Weighted cluster bounds for the Hubbard model on the ruby lattice at n = 1

Spin-½ electrons move on an infinite two-dimensional lattice with sites A, B, C, D, E and F in each cell. Each cell's bonds, with the far end's cell offset in brackets, are of two types:
  α: A–B, A–F, B–C, C–D, D–E, E–F
  β: A–C(1,0), F–D(1,0), A–E(0,1), B–D(0,1), E–C(1,−1), F–B(1,−1)
Each site has four bonds.

  H = −Σ_bonds t T_ij + Σ_sites U d_i,

with T_ij = Σ_σ (c†_iσ c_jσ + h.c.), n_i = n_i↑ + n_i↓ and d_i = n_i↑ n_i↓. Here t = 1 and U = 4. There is n = 1 electron per site, and e is the ground-state energy per site. How well do clusters of 2 to 8 sites, and stars, bound e from below?

Bounds are rounded outwards (lower ones down, upper ones up), and levels are rounded down unless marked “about”; a tiny safety margin can shift even round values. Unless stated otherwise, gaps and percentages come from the printed numbers.

Single bonds. Sharing each site's terms equally among its bonds writes H as a sum of two-site operators h.
  α, 6 per cell: h = −T_12 + (d_1 + d_2). Its covalent and even ionic singlets form [[0, −2], [−2, 1]]. With N = 0 to 4 electrons the lowest levels are 0, −1, 0.5 − 0.5√17 ≥ −1.5616, 0 and 2.
  β, 6 per cell: the same h as α.
The minima add, so e ≥ [6 × (−1.5616) + 6 × (−1.5616)]/6 = −3.1232.

Stars. Give each site its own terms, with μ = 2, and half of each of its bonds. Its neighbours then enter through a single orbital 2, with hopping ½√(Σt²).
  Σt² = 4 × 1², so h = −T_12 + 4 d_1 − 2 n_1, with lowest levels 0, −1 − √2 ≥ −2.4143, −1 − √5 ≥ −3.2361, −1 − √2 ≥ −2.4143 and 0 for N = 0 to 4.
So e ≥ [6 × (−3.2361) + 2 × 6]/6 = −1.2361.

Upper bounds come from trial states. Uncorrelated sites, filled at random so as to minimize just the on-site terms, have energy 0. A Hartree–Fock state in a doubled cell (local spins up to 0.32, hardly any net spin) gives e ≤ −0.7366. Separate strips holding 11/12 of the bonds, in matrix-product states of bond dimension 120, give e ≤ −0.7557. A gap is the distance from a lower bound to −0.7557, relative to the energy 0.7557 gained over the uncorrelated sites.

Anderson's clusters. Averaging a ground state over the lattice's symmetries keeps its energy and gives equivalent terms equal means. All sites are equivalent. So if a cluster operator h has the same total coefficient, for each type of term, as one cell of H − μ Σ n_i, then 6e − 6μ = ⟨h⟩, which is at least the lowest level λ of h over all sectors of particle number and Sᶻ. Each bound has its own best μ, and a cluster's means refer to a mixture of the lowest states of h with the right density. The table gives the lower bound on e when each total is shared equally, and when the shares are optimized. Sites are named by position, so B10 is site B of cell (1,0).
row | sites | shape | bonds | largest sector | equal weights | optimized | gap | seconds
(a) | A00 B00 D01 | path | 1α 1β | 9 | −2.1026 | −2.0001 | 165% | 0.1
(b) | A00 B00 D01 E01 | 4-ring | 2α 2β | 36 | −1.4143 | −1.4143 | 87% | <0.1
(c) | A00 B00 E01 C10 | triangle, one dangling site | 1α 3β | 36 | −2.0279 | −1.6115 | 113% | 0.1
(d) | A00 B00 D01 E01 C10 | triangle, 4-ring | 2α 4β | 100 | −1.5075 | −1.3300 | 76% | 0.2
(e) | A00 B00 F00 E01 C10 | triangle, two dangling sites | 2α 3β | 100 | −1.5436 | −1.2147 | 61% | 0.2
(f) | A01 F01 E02 B10 C11 D11 | two triangles, 4-ring | 2α 6β | 400 | −1.6192 | −1.3241 | 75% | 0.4
(g) | A00 B00 F00 D01 E01 C10 | triangle, 4-ring, one dangling site | 3α 4β | 400 | −1.3856 | −1.1955 | 58% | 0.8
(h) | A00 B00 F00 D01 E01 C10 D10 | triangle, two 4-rings | 4α 5β | 1225 | −1.2251 | −1.1258 | 49% | 1
(i) | A00 B00 F00 D01 E01 F01 C10 | triangle, 4-ring, two dangling sites | 4α 4β | 1225 | −1.3610 | −1.1532 | 53% | 1
(j) | A01 B01 E01 F01 E02 B10 C11 D11 | two triangles, 4-ring, two dangling sites | 4α 6β | 4900 | −1.3613 | −1.1186 | 48% | 11
With equal weights (d), (e), (f) and (j) each lose to some smaller cluster. Optimized, (e) with 5 sites beats every equal-weight row. At equal size, optimized (e) beats (d) and (g) beats (f) despite having fewer bonds.

Number the sites as listed, from 1. Row (a) has bonds α 12, β 23. Its optimized weights, at μ = 2, round to
  h = −6 T_12 − 6 T_23 + 24 d_2 − 12 n_2.
With 0, 1, 2, … electrons the lowest levels are about 0.00, −16.39, −24.000, −24.000, −24.000, −16.39, 0.00. The proved minimum gives e ≥ [−24.0001 + 2 × 6]/6 ≥ −2.0001.

Row (e) has bonds α 12 13, β 14 15 45. Its optimized weights, at μ = 2.11, round to
  h = −6(T_12 + T_13)/2 − 5.58(T_14 + T_15)/2 − 0.42 T_45 + 19.61 d_1 + 2.41(d_2 + d_3)/2 + 1.98(d_4 + d_5)/2 − 10.01 n_1 − 0.91(n_2 + n_3)/2 − 1.74(n_4 + n_5)/2.
The levels are about 0.00, −12.82, −18.53, −19.31, −19.935, −19.951, −19.920, −19.46, −18.87, −13.70, −1.32. The proved minimum gives e ≥ [−19.9515 + 2.11 × 6]/6 ≥ −1.2153. A separate certificate, not shown, has less rounded coefficients, and its own minimum over all particle numbers gives −1.2147.

Row (g) has bonds α 12 13 45, β 15 16 24 56. Its optimized weights, at μ = 1.91, round to
  h = −2.92 T_12 − 2.14 T_13 − 0.94 T_45 − 2.74 T_15 − 2.17 T_16 − 0.54 T_24 − 0.55 T_56 + 14.81 d_1 + 1.59 d_2 + 1.4 d_3 + 1.44 d_4 + 3.46 d_5 + 1.3 d_6 − 7.5 n_1 − 0.43 n_2 − 0.67 n_3 − 0.45 n_4 − 1.84 n_5 − 0.57 n_6.
The levels are about 0.00, −10.31, −15.90, −17.16, −17.99, −18.52, −18.633, −18.32, −17.61, −16.17, −14.28, −9.01, 1.08. The proved minimum gives e ≥ [−18.6329 + 1.91 × 6]/6 ≥ −1.1955.

Row (h) has bonds α 12 13 45 67, β 15 16 24 37 56. In its certificate, at μ = 2.36, h is the sum over rows of the coefficient times the average of the operators.
operators | equal share | mean at equal shares (uncertified) | optimized coefficient, rounded
T_ij on α bonds, total −6:
  T_12, T_13 | 1/2 | 0.99 | −4.38
  T_45, T_67 | 1/2 | 0.94 | −1.62
T_ij on β bonds, total −6:
  T_15, T_16 | 2/5 | 0.51 | −4.09
  T_24, T_37 | 2/5 | 1.03 | −1.34
  T_56 | 1/5 | 1.19 | −0.57
d_i, total 24:
  d_1 | 1/7 | 0.16 | 13.06
  d_2, d_3 | 2/7 | 0.14 | 4.18
  d_4, d_7 | 2/7 | 0.15 | 1.54
  d_5, d_6 | 2/7 | 0.15 | 5.22
n_i, total −14.16:
  n_1 | 1/7 | 0.99 | −6.94
  n_2, n_3 | 2/7 | 0.99 | −2.59
  n_4, n_7 | 2/7 | 1.02 | −1.17
  n_5, n_6 | 2/7 | 0.99 | −3.46
The levels are about 0.00, −9.36, −14.78, −16.64, −18.37, −19.61, −20.56, −20.915, −20.908, −20.76, −20.28, −18.83, −17.05, −12.76, −4.32. The proved minimum gives e ≥ [−20.9154 + 2.36 × 6]/6 = −1.1259. A separate certificate with less rounded coefficients gives −1.1258. Equal weights let ⟨T_56⟩ exceed ⟨T_15⟩ by 0.68, and the optimum brings both to about 0.72.

Reweighting (h) gains 0.0993, or 21% of its gap at equal weights. By the unrounded bounds of separate runs, reweighting only T_ij gives 40% of that gain, only n_i gives 1% and only d_i gives 1%. Reweighting all but T_ij gives 5%, all but n_i gives 48% and all but d_i gives 40%.

The gap 0.3701 of (h) splits among the terms of H by the difference of their uncertified means:
term | coefficient per site | mean in the bound | in the best trial state | part of the gap
T_ij on α bonds | −1 | 1.001 | 0.566 | 0.435
T_ij on β bonds | −1 | 0.716 | 0.757 | −0.041
d_i | 4 | 0.148 | 0.142 | −0.024

Result: −1.1186 ≤ e ≤ −0.7557, a gap of 48%. The lower bound comes from row (j), by a separate certificate that is not shown. The best mean-field energy found, −0.7366, is too high by 0.0191 to 0.3820.